Which excitation classes a density-matrix bound needs: Cl₃⁺ with Cl1–Cl2–Cl3 at 180°, (14e, 9o)

The model geometry is C2v, with these bond lengths in Å: Cl1–Cl2, Cl2–Cl3 2.03. Angle: Cl1–Cl2–Cl3 109°. From there the angle Cl1–Cl2–Cl3 is set to 180°. H is the Coulomb Hamiltonian of 14 electrons in the 9 natural orbitals of a ¹A₁ CASSCF/def2-SVP solution, with 18 inner orbitals (9 a₁, 1 a₂, 2 b₁, 6 b₂) kept full. This finite model is defined by its integrals in double precision, and its lower bounds say nothing about the continuum.

Orbitals (C2v labels; main atomic weights):
1 (a₁): π(Cl–Cl); Cl2 3p 76%, Cl1/Cl3 3p 24%
2 (b₂): σ(Cl–Cl); Cl1/Cl3 3p 53%, Cl2 3p 44%
3 (b₂): nonbonding π; Cl1/Cl3 3p 100%
4 (b₁): π(Cl–Cl); Cl2 3p 77%, Cl1/Cl3 3p 23%
5 (a₁): σ*(Cl–Cl); Cl1/Cl3 3p 81%, Cl2 3s 14%
6 (a₁): π*(Cl–Cl); Cl1/Cl3 3p 75%, Cl2 3p 24%
7 (a₂): nonbonding π; Cl1/Cl3 3p 100%
8 (b₁): π*(Cl–Cl); Cl1/Cl3 3p 77%, Cl2 3p 23%
9 (b₂): σ*(Cl–Cl); Cl2 3p 48%, Cl1/Cl3 3p 45%

The determinant Φ with occupations |222222200⟩ lies at −1377.4052 hartree. E is H's lowest singlet eigenvalue, in millihartree (mEh) from there, and −E will be called the correlation energy. If operators are sorted by whether each index is filled or empty in Φ, which classes tighten the lower bound?

Energy bounds are rounded outwards (lower ones down, upper ones up). The gaps and percentages that follow come from the printed numbers.

⟨H⟩ is linear in the one- and two-electron density matrices (the moments), so its minimum under conditions that every state obeys is a lower bound, here certified in interval arithmetic. The minimizing moments are called the optimum. With annihilators a, occupations n = a†a and their total N, ⟨B†B⟩ ≥ 0 for any linear combination B of monomials aa (D), a†a† (Q) or a†a (G). For aaa (T1) or a†aa (T2), the three-electron terms cancel in ⟨B†B + BB†⟩ ≥ 0. The moments are spin-invariant, and obey the sum rules ⟨X(N − 14)⟩ = ⟨XS_z⟩ = 0 for X = 1 or a†a.

Full CI (151 ¹A₁ functions) gives a state Ψ with the leading weights |222222200⟩ 0.693, |222222020⟩ 0.155, |222220220⟩ 0.057, |222212111⟩ 0.027, |222112121⟩ 0.011, |220222220⟩ 0.010 and occupations 1.997, 1.977, 1.975, 1.965, 1.924, 1.880, 1.638, 0.552, 0.092. Another singlet lies only about 1.7 mEh higher, so an optimum may resemble a mixture of states more than Ψ. Ψ proves E ≤ −155.142 and is numerically exact, so a lower bound's gap to that is its own slack. DQG gives E ≥ −166.15 in 0.2 s, a gap of 11.008 mEh, or 7.1% of the correlation energy.

Write o for an annihilator on the filled orbitals 1, 2, 3, 4, 5, 6 and 7, and v for one on the empty 8 and 9. The column Φ has ⟨B†B⟩, or ⟨B†B + BB†⟩, in Φ for a monomial B on distinct spin orbitals. Moments are uncertified. Barring one class of monomials from the B of DQG gives:
class | monomials | Φ | E ≥ without it | factor on the gap
oo (D) | C(14,2) = 91 | 1 | −166.88 | ×1.07
ov (D) | 14×4 = 56 | 0 | −166.15 | ×1.00
vv (D) | C(4,2) = 6 | 0 | −166.88 | ×1.07
o†o† (Q) | C(14,2) = 91 | 0 | −251.5 | ×8.75
o†v† (Q) | 14×4 = 56 | 0 | −217.8 | ×5.69
v†v† (Q) | C(4,2) = 6 | 1 | −197.5 | ×3.85
o†o (G) | 14×14 = 196 | 0 | −450 | ×26.8
o†v (G) | 14×4 = 56 | 0 | −452 | ×27.0
v†o (G) | 4×14 = 56 | 1 | −409 | ×23.1
v†v (G) | 4×4 = 16 | 0 | −175.3 | ×1.83

Without oo, the optimum violates D, for example on orbitals 2 [σ(Cl–Cl)] and 5, 9 [σ*(Cl–Cl)]. Take B₁ = a₂↓a₂↑, B₂ = a₅↓a₅↑ and B₃ = a₉↓a₉↑.
rounded mean of | Ψ | optimum
B₁†B₁ = n₂↑n₂↓ | 0.981 | 0.975
B₂†B₂ = n₅↑n₅↓ | 0.941 | 0.913
B₃†B₃ = n₉↑n₉↓ | 0.018 | 0.023
B₁†B₂ = a†₂↑a†₂↓a₅↓a₅↑ | 0.006 | 0.010
B₁†B₃ = a†₂↑a†₂↓a₉↓a₉↑ | −0.057 | −0.086
B₂†B₃ = a†₅↑a†₅↓a₉↓a₉↑ | −0.106 | −0.141
For B = B₁ + B₂ + 8B₃, the last column gives ⟨B†B⟩ = 0.975 + 0.913 + 64×0.023 + 2×0.010 − 16×0.086 − 16×0.141 = −0.252, against 0.478 in Ψ.

Without o†o†, the optimum violates Q, for example on orbitals 7 [nonbonding π] and 8 [π*(Cl–Cl)]. Take B₁ = a†₈↑a†₈↓ and B₂ = a†₇↑a†₇↓.
rounded mean of | Ψ | optimum
B₁†B₁ = (1−n₈↑)(1−n₈↓) = 1 − n₈↑ − n₈↓ + n₈↑n₈↓ | 0.705 | 0.008
B₂†B₂ = (1−n₇↑)(1−n₇↓) = 1 − n₇↑ − n₇↓ + n₇↑n₇↓ | 0.162 | −0.038
B₁†B₂ = a₈↓a₈↑a†₇↑a†₇↓ = a†₇↑a†₇↓a₈↓a₈↑ | −0.334 | −0.163
The last column's −0.038 for B₂ is already impossible, and the cross term makes it worse. For B = B₁ + B₂, ⟨B†B⟩ = 0.008 − 0.038 − 2×0.163 = −0.356, against 0.199 in Ψ.

Without o†v, the optimum violates G, for example on orbitals 5 [σ*(Cl–Cl)], 7 [nonbonding π], 8 [π*(Cl–Cl)] and 9 [σ*(Cl–Cl)]. Take B₁ = a†₈↓a₇↓, B₂ = a†₇↑a₈↑ and B₃ = a†₅↑a₉↑.
rounded mean of | Ψ | optimum
B₁†B₁ = n₇↓(1−n₈↓) = n₇↓ − n₇↓n₈↓ | 0.722 | 0.550
B₂†B₂ = (1−n₇↑)n₈↑ = n₈↑ − n₇↑n₈↑ | 0.179 | 0.320
B₃†B₃ = (1−n₅↑)n₉↑ = n₉↑ − n₅↑n₉↑ | 0.032 | 0.250
B₁†B₂ = a†₇↓a₈↓a†₇↑a₈↑ = a†₇↑a†₇↓a₈↓a₈↑ | −0.334 | −0.402
B₁†B₃ = a†₇↓a₈↓a†₅↑a₉↑ = −a†₅↑a†₇↓a₉↑a₈↓ | 0.083 | 0.323
B₂†B₃ = a†₈↑a₇↑a†₅↑a₉↑ = −a†₅↑a†₈↑a₉↑a₇↑ | −0.047 | 0.065
For B = B₁ + B₂ − B₃, the last column gives ⟨B†B⟩ = 0.550 + 0.320 + 0.250 − 2×0.402 − 2×0.323 − 2×0.065 = −0.460, against 0.193 in Ψ.

Now add one three-index class to DQG. An eigenvalue is the least value of a condition's mean square over B with coefficients of norm 1, here at the DQG optimum (– if above −10⁻⁵).
class | monomials | Φ | eigenvalue | E ≥ | gap closed
ooo (T1) | C(14,3) = 364 | 1 | – | −166.15 | 0%
oov (T1) | C(14,2)×4 = 364 | 0 | – | −166.15 | 0%
ovv (T1) | 14×C(4,2) = 84 | 0 | – | −166.15 | 0%
vvv (T1) | C(4,3) = 4 | 1 | – | −166.15 | 0%
o†oo (T2) | 14×C(14,2) = 1274 | 0 | −0.0022 | −166.13 | 0.2%
o†ov (T2) | 14×14×4 = 784 | 0 | −0.0076 | −165.63 | 4.7%
o†vv (T2) | 14×C(4,2) = 84 | 1 | – | −166.15 | 0%
v†oo (T2) | 4×C(14,2) = 364 | 1 | – | −166.15 | 0%
v†ov (T2) | 4×14×4 = 224 | 0 | −0.0037 | −166.13 | 0.2%
v†vv (T2) | 4×C(4,2) = 24 | 0 | – | −166.15 | 0%

Within o†ov, the DQG optimum violates T2, for example on orbitals 6 [π*(Cl–Cl)], 7 [nonbonding π] and 9 [σ*(Cl–Cl)]. Take B₁ = a†₆↓a₉↑a₇↓, B₂ = a†₆↓a₉↓a₇↑, B₃ = a†₇↑a₉↑a₆↑ and B₄ = a†₇↓a₉↓a₆↑, with {B₁†, B₄} = {B₂†, B₃} = 0 (braces are anticommutators).
rounded mean of | Ψ | DQG
{B₁†, B₁} = (1−n₆↓)n₇↓n₉↑ + n₆↓(1−n₇↓)(1−n₉↑) = n₆↓ − n₆↓n₇↓ − n₆↓n₉↑ + n₇↓n₉↑ | 0.1655 | 0.1697
{B₂†, B₂} = (1−n₆↓)n₇↑n₉↓ + n₆↓(1−n₇↑)(1−n₉↓) | 0.1661 | 0.1657
{B₃†, B₃} = n₆↑(1−n₇↑)n₉↑ + (1−n₆↑)n₇↑(1−n₉↑) | 0.0705 | 0.0748
{B₄†, B₄} = n₆↑(1−n₇↓)n₉↓ + (1−n₆↑)n₇↓(1−n₉↓) | 0.0712 | 0.0708
{B₁†, B₂} = [(1−n₆↓) + n₆↓]a†₇↓a†₉↑a₉↓a₇↑ = a†₇↓a†₉↑a₉↓a₇↑ | 0.0041 | 0.0083
{B₁†, B₃} = [n₉↑ + (1−n₉↑)]a†₇↑a†₇↓a₆↓a₆↑ = a†₇↑a†₇↓a₆↓a₆↑ | 0.0957 | 0.1040
{B₂†, B₄} = −[n₉↓ + (1−n₉↓)]a†₇↑a†₇↓a₆↓a₆↑ = −a†₇↑a†₇↓a₆↓a₆↑ | −0.0957 | −0.1040
{B₃†, B₄} = −[n₆↑ + (1−n₆↑)]a†₇↓a†₉↑a₉↓a₇↑ = −a†₇↓a†₉↑a₉↓a₇↑ | −0.0041 | −0.0083
For B = 2B₁ − 3B₂ − 3B₃ − 4B₄, the last column gives ⟨B†B + BB†⟩ = 4×0.1697 + 9×0.1657 + 9×0.0748 + 16×0.0708 − 12×0.0083 − 12×0.1040 − 24×0.1040 − 24×0.0083 = −0.0667, against 0.3378 in Ψ. Alone, this 4×4 block gains next to nothing.

Two classes in the same B also bring their cross terms. The best six of the 21 pairs within T1 or T2:
pair | their separate shares | E ≥ | gap closed
o†oo with o†ov | 0.2% and 4.7% | −164.71 | 13%
o†ov with v†ov | 4.7% and 0.2% | −165.28 | 7.9%
o†ov with v†oo | 4.7% and 0% | −165.42 | 6.6%
o†ov with v†vv | 4.7% and 0% | −165.51 | 5.8%
o†ov with o†vv | 4.7% and 0% | −165.62 | 4.8%
o†oo with v†ov | 0.2% and 0.2% | −165.70 | 4.1%

Across o†oo and o†ov, the DQG optimum violates T2, for example on orbitals 4 [π(Cl–Cl)], 5 [σ*(Cl–Cl)], 7 [nonbonding π], 8 [π*(Cl–Cl)] and 9 [σ*(Cl–Cl)]. Take B₁ = a†₄↓a₉↑a₇↑, B₂ = a†₄↓a₈↑a₅↑, B₃ = a†₇↓a₉↑a₄↑ and B₄ = a†₇↓a₇↑a₅↑, with {B₂†, B₃} = 0.
rounded mean of | Ψ | DQG
{B₁†, B₁} = (1−n₄↓)n₇↑n₉↑ + n₄↓(1−n₇↑)(1−n₉↑) = n₄↓ − n₄↓n₇↑ − n₄↓n₉↑ + n₇↑n₉↑ | 0.1690 | 0.1766
{B₂†, B₂} = (1−n₄↓)n₅↑n₈↑ + n₄↓(1−n₅↑)(1−n₈↑) | 0.0263 | 0.0340
{B₃†, B₃} = n₄↑(1−n₇↓)n₉↑ + (1−n₄↑)n₇↓(1−n₉↑) | 0.0233 | 0.0264
{B₄†, B₄} = n₅↑n₇↑(1−n₇↓) + (1−n₅↑)(1−n₇↑)n₇↓ | 0.0117 | 0.0067
{B₁†, B₂} = [(1−n₄↓) + n₄↓]a†₇↑a†₉↑a₈↑a₅↑ = a†₇↑a†₉↑a₈↑a₅↑ | 0.0466 | 0.0567
{B₁†, B₃} = −[n₉↑ + (1−n₉↑)]a†₇↑a†₇↓a₄↓a₄↑ = −a†₇↑a†₇↓a₄↓a₄↑ | −0.0282 | −0.0348
{B₁†, B₄} = [n₇↑ + (1−n₇↑)]a†₇↓a†₉↑a₅↑a₄↓ = a†₇↓a†₉↑a₅↑a₄↓ | −0.0216 | −0.0305
{B₂†, B₄} = −[n₅↑ + (1−n₅↑)]a†₇↓a†₈↑a₇↑a₄↓ = −a†₇↓a†₈↑a₇↑a₄↓ | −0.0078 | −0.0051
{B₃†, B₄} = [(1−n₇↓) + n₇↓]a†₄↑a†₉↑a₇↑a₅↑ = a†₄↑a†₉↑a₇↑a₅↑ | 0.0018 | 0.0010
For B = B₁ − B₂ + B₃ + 2B₄, the last column gives ⟨B†B + BB†⟩ = 0.1766 + 0.0340 + 0.0264 + 4×0.0067 − 2×0.0567 − 2×0.0348 − 4×0.0305 + 4×0.0051 + 4×0.0010 = −0.0168, against 0.0678 in Ψ. Alone, this 4×4 block gives E ≥ −166.13, closing 0.2% of the gap.

Across o†ov and v†ov, the DQG optimum violates T2, for example on orbitals 2 [σ(Cl–Cl)], 5 [σ*(Cl–Cl)], 7 [nonbonding π], 8 [π*(Cl–Cl)] and 9 [σ*(Cl–Cl)]. Take B₁ = a†₈↓a₉↑a₂↑ and B₂ = a†₇↓a₉↑a₅↑.
rounded mean of | Ψ | DQG
{B₁†, B₁} = n₂↑(1−n₈↓)n₉↑ + (1−n₂↑)n₈↓(1−n₉↑) = n₈↓ − n₂↑n₈↓ + n₂↑n₉↑ − n₈↓n₉↑ | 0.0117 | 0.0059
{B₂†, B₂} = n₅↑(1−n₇↓)n₉↑ + (1−n₅↑)n₇↓(1−n₉↑) | 0.0065 | 0.0022
{B₁†, B₂} = −[n₉↑ + (1−n₉↑)]a†₂↑a†₇↓a₈↓a₅↑ = −a†₂↑a†₇↓a₈↓a₅↑ | 0.0027 | 0.0056
In the last column the cross term's size exceeds the Cauchy–Schwarz limit √(0.0059×0.0022) = 0.0036. For B = B₁ − B₂, ⟨B†B + BB†⟩ = 0.0059 + 0.0022 − 2×0.0056 = −0.0031, against 0.0128 in Ψ. Alone, this 2×2 block gains next to nothing.

From the best pair, classes are added according to the eigenvalue that they expose at the last optimum.
added | eigenvalue | spin-adapted operators | E ≥ | gap over −E | DQG gap closed | seconds
o†oo, o†ov | −0.013 | 784 | −164.71 | 6.2% | 13% | 2.3
v†ov | −0.0047 | 868 | −163.61 | 5.5% | 23% | 2.5
o†vv | −0.0084 | 903 | −161.04 | 3.8% | 46% | 2.7
v†oo | −0.0033 | 1043 | −158.73 | 2.3% | 67% | 3.3
v†vv | −0.0013 | 1053 | −157.116 | 1.3% | 82% | 3.2
ooo, oov, ovv, vvv | not calculated | 1377 | −157.116 | 1.3% | 82% | 3.3

With 57% of the operators, o†oo and o†ov bring 16% of what all of T1 and T2 bring.